Three charges, L = 1 with even parity: a lower bound from the local energy, built term by term

Particles 1, 2 and 3 move with masses 1, 1 and 0.5 and charges −1, −1 and 2, and their centre of mass is at rest. The distances of 1 and 2 from 3 are a and b, and from each other u. Throughout, ∇² stands for Σ∇ᵢ²/mᵢ and ∇f·∇g for Σ∇ᵢf·∇ᵢg/mᵢ, summed over the moving particles. E is the lowest level with orbital angular momentum 1 and even parity. In units with ħ = 1, in which the Coulomb energy of unit charges at unit distance is 1,
  H = −∇²/2 + V, with V = −2/a − 2/b + 1/u.
A large variational calculation gives E ≈ −0.246737 (computed), and the continuum for this symmetry starts at −1/6 (the symmetry rules out s orbitals). The task is to prove a lower bound without a basis set.

Use Hylleraas's coordinates s = a + b, t = a − b and u. Let p = ab, and let c = (a² + b² − u²)/(2ab) be the cosine of the angle at 3. So V = 1/u − 2s/p, and the configurations are |t| ≤ u ≤ s. The Cartesian coordinates x₁, y₁, x₂, y₂ are measured from 3. The lowest state with angular momentum 0 about the z axis is unique and has no nodes beyond those that its symmetry forces, so it is χ times a function of s, t and u that is even in t, where χ = x₁y₂ − y₁x₂. As ∇²χ = 0, ∇²(χf) = χΔf, where Δf = ∇²f + 2∇χ·∇f/χ. Then
  |∇s|² = 6 + 4c, |∇t|² = 6 − 4c, |∇u|² = 2, ∇s·∇t = 0, ∇s·∇u = s(1 − c)/u, ∇t·∇u = t(1 + c)/u, Δs = 12s/p, Δt = −12t/p, Δu = 8/u.

The local energy of φ = χ exp(−S) is
  W = Hφ/φ = V + ΔS/2 − |∇S|²/2.
For any state ψ of this form, integration by parts gives ⟨ψ|H − W|ψ⟩ = ∫|∇ψ − ψ∇φ/φ|²/2 ≥ 0, so E ≥ inf W (Barta's inequality). Here S must be finite inside the region. It may have cusps, but no kink across a surface, which would add a delta function to W. W is concave in the coefficients of S, so optimizing them is a convex problem with one constraint for each configuration, and only a few constraints are active. Adding a multiple of f to S changes W at the rate Δf/2 − ∇S·∇f. It can raise the best bound by at most its coefficient times the sum of these rates, weighted by the active constraints' Lagrange multipliers. Limits are for ε → 0⁺. Where W diverges, the constraint is that its leading coefficient is not negative, and the rates are those of that coefficient. The rates use the printed coefficients. Multipliers and optimized values are only computed. The multipliers add up to 1, apart from those where W diverges, and negligible ones are left out. “Proved” means that W ≥ the bound, with its denominators cleared, was verified rigorously for all configurations by Bernstein subdivision. Proved bounds are rounded down, and the gaps and their percentages come from the bounds and E as printed.

Start with S = αs + βu, for which
  W = (4β + 1)/u − 3α² − β² − αβs(1 − c)/u + 2(3α − 1)s/p − 2α²c.
With β = 0 and α = 0.334, E ≥ −0.56 is proved, which leaves a gap of 0.31 to the computed E.
At the optimum, the active constraints are:
  (1) s = 2/ε, t = 1/ε, u = 1/ε (both far away, in line on the same side of 3): W → −5α² − β², multiplier 1
  (2) s = 10 + ε, t = 10, u = 10 (particle 2 at 3, in line on the same side of 3): εW → 12α − 4, multiplier 0.28

Each new term comes from a scan of simple ones, with constants sized from the variational wave function. Every candidate in turn is added, with all the coefficients roughly optimized, and one is picked by how much of the gap it closes, with a penalty for a long Δf. The other candidates shown are sampled afterwards, favouring those that gain, but leaving out any that beat it or nearly tie. Pairs of the candidates shown are tried too, though some may be skipped. A pair is kept only if it looks clearly better than those tried that include the term picked and have no tiny coefficient. The search also tries dropping a term that it added earlier, or changing any constant in it. These tries are reported only when they are adopted.

Round 1. About 90 candidates are tried for a term γf, including these:
  f = t²/(10 + t²), Δf = 4(3 − 2c)/(10 + t²) − 24t²/(p(10 + t²)) + 20t²(2c − 3)/(10 + t²)² + 24t⁴/(p(10 + t²)²) + 16t⁴(3 − 2c)/(10 + t²)³.
  f = t²/(s + u), Δf = 4(s²u − 4st² − 31t²u + 4u³)/(u(s + u)(s² − t²)).
  f = u/(50 + s)², Δf = 8/(u(50 + s)²) + 4s(c − 1)/(u(50 + s)³) − 24su/(p(50 + s)³) + 12u(3 + 2c)/(50 + s)⁴.
  f = ln(10 + a) + ln(10 + b), Δf = 12/(a(10 + a)) − 3/(10 + a)² + 12/(b(10 + b)) − 3/(10 + b)².
  f = t²u/s², Δf = 8t²(1 + c)/(s²u) + 4u(3 − 2c)/s² + 12t²u(3 + 2c)/s⁴ − 48t²u/(s²p).
  f = u³/s², Δf = 12u(2 + c)/s² + 12u³(3 + 2c)/s⁴ − 24u³/(s²p).
With all the coefficients optimized again:
  f | rates at (1), (2) | weighted sum | best γ | bound
  t²/(10 + t²) | 0, −0.20 | −0.056 | no gain (meaning under about 1% of what is left to gain)
  t²/(s + u) | 0.37, −15 | −3.8 | −0.053 | −0.42
  u/(50 + s)² | 0, −0.0011 | −0.00031 | no gain
  ln(10 + a) + ln(10 + b) | 0, 1.2 | 0.34 | 5.0 | −0.30
  t²u/s² | 0.84, −48 | −13 | −0.018 | −0.49
  u³/s² | 0.84, −24 | −5.9 | no gain
Keep ln(10 + a) + ln(10 + b), so that S = αs + βu + γ(ln(10 + a) + ln(10 + b)).
With γ = 5, β = 0.14 and α = −0.04, E ≥ −0.303 is proved, which leaves a gap of 0.056.
At the optimum, the active constraints are:
  (1) s = 15.2, t = 7.6, u = 10 (59° apart as seen from 3): multiplier 0.97
  (2) s = 1/ε + 7.4, t = 1/ε, u = 1/ε + 7.4 (particle 1 far away, in line on opposite sides of 3): multiplier 0.03
Constraint (2) lies on s = 1/ε + ℓ, t = 1/ε, u = 1/ε + ℓ for some ℓ, where
  W → 4(3α − 1)/ℓ + 12γ/(ℓ(10 + 0.5ℓ)) − (5γ² + 6γ)/(4(10 + 0.5ℓ)²) − (α + β + 0.5γ/(10 + 0.5ℓ))².

Round 2. About 80 candidates are tried for a term δf, including these:
  f = u/(5 + s), Δf = 8/(u(5 + s)) + 2s(c − 1)/(u(5 + s)²) − 12su/(p(5 + s)²) + 4u(3 + 2c)/(5 + s)³.
  f = u²/(s + u), Δf = 4(5s² − 4su − 3t² − 4u²)/((s + u)(s² − t²)).
  f = t², Δf = 12 − 24t²/p − 8c. It makes ε²W → −4δ² at s = 2/ε, t = 1/ε, u = 1/ε, so δ = 0.
  f = t²/(10 + u), Δf = 4(3 − 2c)/(10 + u) − 24t²/(p(10 + u)) − 4t²(3 + c)/(u(10 + u)²) + 4t²/(10 + u)³.
  f = t²u/(5 + s)², Δf = 4t²(3 + c)/(u(5 + s)²) + 4u(3 − 2c)/(5 + s)² − 24t²u/(p(5 + s)²) + 4st²(c − 1)/(u(5 + s)³) − 24st²u/(p(5 + s)³) + 12t²u(3 + 2c)/(5 + s)⁴.
  f = t²u/(20 + s)³, Δf = 4t²(3 + c)/(u(20 + s)³) + 4u(3 − 2c)/(20 + s)³ − 24t²u/(p(20 + s)³) + 6st²(c − 1)/(u(20 + s)⁴) − 36st²u/(p(20 + s)⁴) + 24t²u(3 + 2c)/(20 + s)⁵.
With all the coefficients optimized again:
  f | rates at (1), (2) | weighted sum | best δ | bound
  u/(5 + s) | 0.0099, 0 | 0.0096 | 2.3 | −0.286
  u²/(s + u) | 0.079, −0.69 | 0.056 | 0.18 | −0.297
  t²/(10 + u) | −0.56, 0.97 | −0.51 | −0.062 | −0.277
  t²u/(5 + s)² | −0.13, −2.3 | −0.20 | −0.072 | −0.294
  t²u/(20 + s)³ | −0.0015, 0 | −0.0015 | −9.2 | −0.291
Keep t²/(10 + u), so that S = αs + βu + γ(ln(10 + a) + ln(10 + b)) + δt²/(10 + u).
With δ = −0.06, γ = 2, β = 0.1 and α = 0.14, E ≥ −0.279 is proved, which leaves a gap of 0.032.
At the optimum, the active constraints are:
  (1) s = 14.7, t = 4.8, u = 9.3 (70° apart as seen from 3): multiplier 1
  (2) s = ε + ε², t = ε, u = ε (both at 3, in line on the same side of 3): ε²W → 12α + 6γ/5 − 4, multiplier 0.014

Round 3. Try other constants in the term ln(10 + a) + ln(10 + b), written as ln(k + a) + ln(k + b):
  k = 2: −0.271
  k = 5: −0.274
  k = 30: −0.289
  k = 50: −0.309
Keep k = 2, so that S = αs + βu + γ(ln(2 + a) + ln(2 + b)) + δt²/(10 + u).
With δ = −0.076, γ = 0.22, β = 0.09 and α = 0.228, E ≥ −0.273 is proved, which leaves a gap of 0.026.
At the optimum, the active constraints are:
  (1) s = 12.9, t = 4.8, u = 8.6 (73° apart as seen from 3): multiplier 0.89
  (2) s = 1.18/ε, t = 0.1/ε, u = 0.18/ε (both far away, 15° apart as seen from 3): multiplier 0.09
  (3) s = 1/ε² + 1/ε, t = 1/ε², u = 1/ε² + 1/ε (both far away, in line on opposite sides of 3): W → −α² − 2αβ + 2αδ − β² + 2βδ − 21δ², multiplier 0.02

Round 4. About 80 candidates are tried for a term ηf, including these:
  f = t²u/(5 + s)².
  f = u²/(50 + s)³, Δf = 20/(50 + s)³ + 12s(c − 1)/(50 + s)⁴ − 36su²/(p(50 + s)⁴) + 24u²(3 + 2c)/(50 + s)⁵.
  f = u²/s, Δf = 4(4 + c)/s + 4u²(3 + 2c)/s³ − 12u²/(sp).
  f = st²/(s² + t²), Δf = 4s(s⁶ − 39s⁴t² + 4s⁴u² − 25s²t⁴ − 16s²t²u² + 15t⁶ + 12t⁴u²)/((s² + t²)³(s² − t²)).
  f = t⁴/(5 + s)³, Δf = 24t²(3 − 2c)/(5 + s)³ − 48t⁴/(p(5 + s)³) − 36st⁴/(p(5 + s)⁴) + 24t⁴(3 + 2c)/(5 + s)⁵.
With all the coefficients optimized again:
  f | rates at (1), (2), (3) | weighted sum | best η | bound
  t²u/(5 + s)² | 0.0059, 0.0051, 3.8 | 0.082 | 0.028 | −0.2701
  u²/(50 + s)³ | 0.0000071, 0, 0 | 0.0000063 | 920 | −0.2671
  u²/s | 0.24, −0.0029, −0.79 | 0.20 | 0.033 | −0.2657
  st²/(s² + t²) | −0.21, 0.025, 0.76 | −0.17 | −0.0066 | −0.2702
  t⁴/(5 + s)³ | 0.076, 0.00049, 8.4 | 0.24 | 0.016 | −0.2698
Keep u²/s, so that S = αs + βu + γ(ln(2 + a) + ln(2 + b)) + δt²/(10 + u) + ηu²/s.
With η = 0.03, δ = −0.07, γ = 0.32, β = 0.05 and α = 0.228, E ≥ −0.2665 is proved, which leaves a gap of 0.020.
At the optimum, the active constraints are:
  (1) s = 15.2, t = 5.5, u = 9.6 (67° apart as seen from 3): multiplier 0.85
  (2) s = 7, t = 0, u = 7 (in line on opposite sides of 3): multiplier 0.1
  (3) s = 1.08/ε, t = 0.05/ε, u = 0.08/ε (both far away, 7° apart as seen from 3): multiplier 0.05
Constraint (2) lies on s = u, t = 0, where
  W = (24α + 4β − 16η − 7)/u + 10δ/(10 + u) + 24γ/(u(2 + 0.5u)) − 3γ/(2 + 0.5u)² − (α + β + η + γ/(2 + 0.5u))².

Round 5. About 80 candidates are tried for a term ζf, including these:
  f = su²/(100 + s² + t²).
  f = u², Δf = 20. It makes ε²W → −4ζ² at s = 1/ε, t = 0, u = 1/ε, so ζ = 0.
  f = u³/s².
  f = ln(500 + u²), Δf = 20/(500 + u²) − 8u²/(500 + u²)².
  f = st²/(300 + s² + t²), Δf = 4s(3 − 2c)/(300 + s² + t²) − 12st²/(p(300 + s² + t²)) + 16st²(c − 6)/(300 + s² + t²)² − 24s³t²/(p(300 + s² + t²)²) + 24st⁴/(p(300 + s² + t²)²) + 16s³t²(3 + 2c)/(300 + s² + t²)³ + 16st⁴(3 − 2c)/(300 + s² + t²)³.
  f = st²/(1000 + s² + t²).
  f = s²/(20 + s), Δf = 4(3 + 2c)/(20 + s) + 24s²/(p(20 + s)) − 8s(3 + 2c)/(20 + s)² − 12s³/(p(20 + s)²) + 4s²(3 + 2c)/(20 + s)³.
With all the coefficients optimized again:
  f | rates at (1), (2), (3) | weighted sum | best ζ | bound
  su²/(100 + s² + t²) | 0.074, 0.15, 0.0013 | 0.078 | 0.034 | −0.2641
  u³/s² | 0.59, −5.9, 0.00062 | −0.088 | −0.021 | −0.2647
  ln(500 + u²) | 0.0031, −0.0011, 0 | 0.0025 | 3.6 | −0.2587
  st²/(300 + s² + t²) | −0.070, 0.20, 0.012 | −0.039 | −0.067 | −0.2633
  st²/(1000 + s² + t²) | −0.026, 0.067, 0.012 | −0.015 | −0.092 | −0.2648
  s²/(20 + s) | −0.050, 1.3, −2.3 | −0.028 | −0.085 | −0.2634
Keep ln(500 + u²), so that S = αs + βu + γ(ln(2 + a) + ln(2 + b)) + δt²/(10 + u) + ηu²/s + ζ ln(500 + u²).
With ζ = 3.6, η = 0.04, δ = −0.07, γ = 0.46, β = −0.084 and α = 0.216, E ≥ −0.259 is proved, which leaves a gap of 0.012.
At the optimum, the active constraints are:
  (1) s = 12.4, t = 3.7, u = 7.6 (68° apart as seen from 3): multiplier 0.49
  (2) s = 22, t = 11.7, u = 16.6 (78° apart as seen from 3): multiplier 0.36
  (3) s = 8, t = 0, u = 8 (in line on opposite sides of 3): multiplier 0.08
  (4) s = 1/ε² + 1/ε, t = 1/ε, u = 1/ε (both far away, in line on the same side of 3): W → −5α² − β² − 2βδ − δ², multiplier 0.07

Round 6. About 70 candidates are tried for a term κf, including these:
  f = t²/(3 + u), Δf = 4(3 − 2c)/(3 + u) − 24t²/(p(3 + u)) − 4t²(3 + c)/(u(3 + u)²) + 4t²/(3 + u)³.
  f = t²/(5 + s)², Δf = 4(3 − 2c)/(5 + s)² − 24t²/(p(5 + s)²) − 24st²/(p(5 + s)³) + 12t²(3 + 2c)/(5 + s)⁴.
  f = ln(30 + s + u), Δf = 8/(u(30 + s + u)) + 12s/(p(30 + s + u)) − 4(2 + c)/(30 + s + u)² + 2s(c − 1)/(u(30 + s + u)²).
  f = st²/(s² + t²).
  f = s²/(50 + s), Δf = 4(3 + 2c)/(50 + s) + 24s²/(p(50 + s)) − 8s(3 + 2c)/(50 + s)² − 12s³/(p(50 + s)²) + 4s²(3 + 2c)/(50 + s)³.
  f = u³/s².
  f = t⁴/(5 + s)³.
With all the coefficients optimized again:
  f | rates at (1), (2), (3), (4) | weighted sum | best κ | bound
  t²/(3 + u) | 0.048, −0.27, 0.91, 0.31 | 0.021 | no gain
  t²/(5 + s)² | 0.0058, −0.00044, 0.059, 0 | 0.0074 | 0.074 | −0.2583
  ln(30 + s + u) | 0.0030, −0.0081, 0.044, 0 | 0.0021 | 2.5 | −0.2551
  st²/(s² + t²) | −0.0144, −0.274, 1.25, 0 | −0.0057 | no gain
  s²/(50 + s) | 0.12, −0.083, 0.62, −2.2 | −0.075 | −0.057 | −0.2557
  u³/s² | 0.651, 0.261, −5.20, 0 | −0.0031 | no gain
  t⁴/(5 + s)³ | 0.056, 0.13, 0, 0 | 0.074 | 0.015 | −0.2577
Keep ln(30 + s + u), so that S = αs + βu + γ(ln(2 + a) + ln(2 + b)) + δt²/(10 + u) + ηu²/s + ζ ln(500 + u²) + κ ln(30 + s + u).
With κ = 2.5, ζ = 4.7, η = 0.03, δ = −0.08, γ = 0.17, β = −0.159 and α = 0.199, E ≥ −0.2555 is proved, which leaves a gap of 0.0088.
At the optimum, the active constraints are:
  (1) s = 13.4, t = 4, u = 8.2 (68° apart as seen from 3): multiplier 0.61
  (2) s = 19.8, t = 8.6, u = 14 (77° apart as seen from 3): multiplier 0.26
  (3) s = 20, t = 14, u = 20 (in line on opposite sides of 3): multiplier 0.09
  (4) s = 1/ε² + 1/ε, t = 1/ε, u = 1/ε (both far away, in line on the same side of 3): W → −5α² − β² − 2βδ − δ², multiplier 0.04
  (5) s = ε + ε², t = ε, u = ε (both at 3, in line on the same side of 3): ε²W → 12α + 6γ − 12η + 2κ/5 − 4, multiplier 0.0028

Round 7. About 60 candidates are tried for a term νf, including these:
  f = st²/(100 + s² + t²), Δf = 4s(3 − 2c)/(100 + s² + t²) − 12st²/(p(100 + s² + t²)) + 16st²(c − 6)/(100 + s² + t²)² − 24s³t²/(p(100 + s² + t²)²) + 24st⁴/(p(100 + s² + t²)²) + 16s³t²(3 + 2c)/(100 + s² + t²)³ + 16st⁴(3 − 2c)/(100 + s² + t²)³.
  f = u³/(20 + s)², Δf = 36u/(20 + s)² + 12su(c − 1)/(20 + s)³ − 24su³/(p(20 + s)³) + 12u³(3 + 2c)/(20 + s)⁴.
  f = t²/(50 + s)², Δf = 4(3 − 2c)/(50 + s)² − 24t²/(p(50 + s)²) − 24st²/(p(50 + s)³) + 12t²(3 + 2c)/(50 + s)⁴.
  f = u²/(20 + s), Δf = 20/(20 + s) + 4s(c − 1)/(20 + s)² − 12su²/(p(20 + s)²) + 4u²(3 + 2c)/(20 + s)³.
With all the coefficients optimized again:
  f | rates at (1), (2), (3), (4), (5) | weighted sum | best ν | bound
  st²/(100 + s² + t²) | −0.014, −0.14, −0.55, 0, 0 | −0.094 | −0.036 | −0.2529
  u³/(20 + s)² | 0.065, 0.018, −0.81, 0, 0 | −0.029 | −0.018 | −0.2547
  t²/(50 + s)² | 0.00025, −0.00025, −0.0041, 0, 0 | −0.00028 | −3.9 | −0.2545
  u²/(20 + s) | 0.12, −0.030, −0.96, 0, 0 | −0.021 | −0.034 | −0.2546
Keep st²/(100 + s² + t²), so that S = αs + βu + γ(ln(2 + a) + ln(2 + b)) + δt²/(10 + u) + ηu²/s + ζ ln(500 + u²) + κ ln(30 + s + u) + νst²/(100 + s² + t²).
With ν = −0.04, κ = 2.3, ζ = 5, η = 0.033, δ = −0.049, γ = 0.18, β = −0.167 and α = 0.201, E ≥ −0.2531 is proved, which leaves a gap of 0.0064.

In all, S = 0.201s − 0.167u + 0.18(ln(2 + a) + ln(2 + b)) − 0.049t²/(10 + u) + 0.033u²/s + 5 ln(500 + u²) + 2.3 ln(30 + s + u) − 0.04st²/(100 + s² + t²)
gives E ≥ −0.2531. The gap is 2.0% of the first one, and 7.9% of the binding energy. Optimized, all the terms give −0.2529, and leaving out one that was added earlier would give:
  without ln(2 + a) + ln(2 + b): −0.2583
  without t²/(10 + u): −0.275
  without u²/s: −0.2586
  without ln(500 + u²): −0.2640
  without ln(30 + s + u): −0.2580